Bound states of a waveguide link with two leads

← A B
· C D
· · ↓

The lettered columns are 2 and 2 wide, and the rows, from the top, 3 and 3 high. Each arrow continues its row or column to infinity. With hard walls, bound the eigenvalues λₙ of −∇² below the continuum.

Bounds are rounded outwards (lower ones down, upper ones up). Gaps and binding energies come from the printed numbers.

The leads are 2 and 3 wide, so the continuum's edge is π²/9 = 1.096623. Cutting off the leads and separating these pieces, with Neumann conditions on all sides that aren't entirely wall, can only lower any level that lies below the edge:

piece | size | hard on | levels/π²
AB | 4×3 | right, top | (1/8)² + (1/6)² = 25/576; too high: (3/8)² + (1/6)² = 97/576
CD | 4×3 | left, right | (1/4)² + 0 = 1/16; too high: (1/4)² + (1/3)² = 25/144

With two values below 1/9, at most two levels lie there. Hard walls around ABCD (4×6, with 13/144) prove at least one.

Cut each lead off. A hard wall at the cut raises the levels. A Robin wall with the coefficient κ = √(t − ε), where t is that lead's threshold, can only lower any level that lies below the energy ε. With ε at the edge, finite elements (Lehmann–Goerisch from below, Ritz from above) bracket the count:

lead kept, in widths | Robin levels ≥ | hard levels ≤ | count | time
0 | 0.6930, 1.384 | 0.8911, 1.714 | 1 | 0.2 s
1/2 | 0.7646, 1.281 | 0.7934, 1.486 | 1 | 0.2 s
3/2 | 0.7772, 1.164 | 0.7783, 1.309 | 1 | 0.3 s

Putting ε at the level gives the lower bound below, and trial tails that decay at the rate κ give the upper one. Binding is the edge minus the upper bound.

n | widest lead's κ | lower | upper | binding/edge | gap/binding
1 | 0.5645 | 0.777774 | 0.777780 | 29.1% | 0.0019%

So exactly one level lies below the edge. The maps give the trial probabilities in percent (uncertified).

n = 1, with 6% in the leads:
35 20
20 19